A massless particle in a harmonic trap with a soft Coulomb centre in one dimension: local-energy bounds for a nonlocal operator

In the continuum in one dimension (ħ = c = 1), H = |p| + V(r), where |p| = √(−∇²), r = |x| and V = r²/2 + 10/√(1 + r²). Bound the lowest level E for even parity and odd parity. Gaps are relative to the kinetic energy.

Bounds are rounded outwards (lower ones down, upper ones up). Gaps come from the printed numbers.

Dividing out x turns the odd sector into the radial problem in D = 3 dimensions, and the even one has D = 1. The kernel of |p| is negative off the diagonal, so Barta's inequality survives: E ≥ inf L, with L = V + (|p|ψ)/ψ, for any positive ψ. Take ψ = z^h Q(z), with z = a²/(a² + r²), h = (D + 1)/2 and a polynomial Q. Since z^h is the Poisson kernel, |p| acts on it by a derivative in a, and further derivatives give |p|z^(h+j) = z^h Tⱼ(z)/a, with T₀ = 2hz − 1 and Tⱼ₊₁ = Tⱼ + [Tⱼ/2 − (1 − z)(hTⱼ + zTⱼ′)]/(h + j). For each number of terms, a is chosen anew and linear programs choose Q, which is rounded to integers, and interval arithmetic proves each infimum. The tables show L at a few radii, the Ritz upper bound from the same functions, and the gap between the two bounds.

For even parity, D = 1, and the recursion starts with T₀ = −1 + 2z, T₁ = −1/2 − 2z + 4z², T₂ = −3/8 − 3z/4 − 3z² + 6z³ and T₃ = −5/16 − z/2 − z² − 4z³ + 8z⁴.
- a = 4 and Q = 1 give L = V + (−1 + 2z)/4 ≥ 6.61, tightest at r ≈ 1.9. This ψ has ⟨|p|⟩ = 1/8 and ⟨V⟩ ≈ 13.312.
- a = 2 and Q = 10 − 9z give L = V + (−11 + 76z − 72z²)/(4Q) ≥ 6.88, tightest at r ≈ 2.0.
- a = 1.5 and Q = 16 − 31z + 16z² give L = V + (−13 + 164z − 344z² + 192z³)/(3Q) ≥ 6.97, tightest at r ≈ 2.0.
- a = 4 and Q = 18 − 108z + 206z² − 115z³ give L = V + (−85 + 2480z − 14960z² + 27136z³ − 14720z⁴)/(64Q) ≥ 7.11, tightest at r ≈ 2.0.
- a = 2.5 and Q = 220 − 2414z + 9588z² − 16213z³ + 12303z⁴ − 3479z⁵ give L ≥ 7.353, tightest at r ≈ 2.0.
terms | L(0.4) | L(1.2) | L(2.5) | L(5) | L(12) | lower | upper | gap | lower bound's time
1 | 9.610 | 7.331 | 6.948 | 14.406 | 72.63 | 6.61 | 13.4370 | 1180% | 9 ms
2 | 8.531 | 7.562 | 7.135 | 14.407 | 72.60 | 6.88 | 9.0246 | 372% | 0.1 s
3 | 8.208 | 7.409 | 7.208 | 14.419 | 72.60 | 6.97 | 8.0168 | 181% | 0.2 s
4 | 8.215 | 7.678 | 7.285 | 9.500 | 72.90 | 7.11 | 7.7982 | 119% | 0.3 s
6 | 7.661 | 7.378 | 7.429 | 12.208 | 72.87 | 7.353 | 7.4704 | 20% | 1.5 s
With up to eight terms Ritz reaches 7.4484, which leaves a gap of 17% of the kinetic energy, itself about 0.577.

For odd parity, D = 3, and the recursion starts with T₀ = −1 + 4z, T₁ = −1/4 − 2z + 6z², T₂ = −1/8 − z/2 − 3z² + 8z³ and T₃ = −5/64 − z/4 − 3z²/4 − 4z³ + 10z⁴.
- a = 3 and Q = 1 give L = V + (−1 + 4z)/3 ≥ 7.06, tightest at r ≈ 2.0. This ψ has ⟨|p|⟩ = 1/2 and ⟨V⟩ ≈ 8.88873.
- a = 2 and Q = 7 − 6z give L = V + (−11 + 80z − 72z²)/(4Q) ≥ 7.15, tightest at r ≈ 2.1.
- a = 1.5 and Q = 10 − 22z + 13z² give L = V + (−49 + 620z − 1368z² + 832z³)/(12Q) ≥ 7.25, tightest at r ≈ 2.1.
- a = 4 and Q = 20 − 105z + 177z² − 91z³ give L = V + (−561 + 14352z − 69936z² + 113920z³ − 58240z⁴)/(256Q) ≥ 7.39, tightest at r ≈ 2.0.
- a = 2.5 and Q = 86 − 882z + 3329z² − 5505z³ + 4151z⁴ − 1177z⁵ give L ≥ 7.556, tightest at r ≈ 2.1.
terms | L(0.4) | L(1.2) | L(2.5) | L(5) | L(12) | lower | upper | gap | lower bound's time
1 | 10.341 | 7.938 | 7.292 | 14.481 | 72.58 | 7.06 | 9.3888 | 285% | 8 ms
2 | 9.234 | 7.981 | 7.336 | 14.407 | 72.51 | 7.15 | 8.4279 | 157% | 0.1 s
3 | 10.891 | 7.653 | 7.407 | 14.394 | 72.49 | 7.25 | 8.0356 | 96% | 0.2 s
4 | 8.389 | 7.862 | 7.524 | 13.154 | 72.93 | 7.39 | 7.8615 | 58% | 0.3 s
6 | 8.187 | 7.564 | 7.589 | 13.770 | 72.87 | 7.556 | 7.6210 | 8.0% | 1.2 s
With up to eight terms Ritz reaches 7.6097, which leaves a gap of 6.6% of the kinetic energy, itself about 0.816.

The step from even parity to odd parity is between 0.10 and 0.26.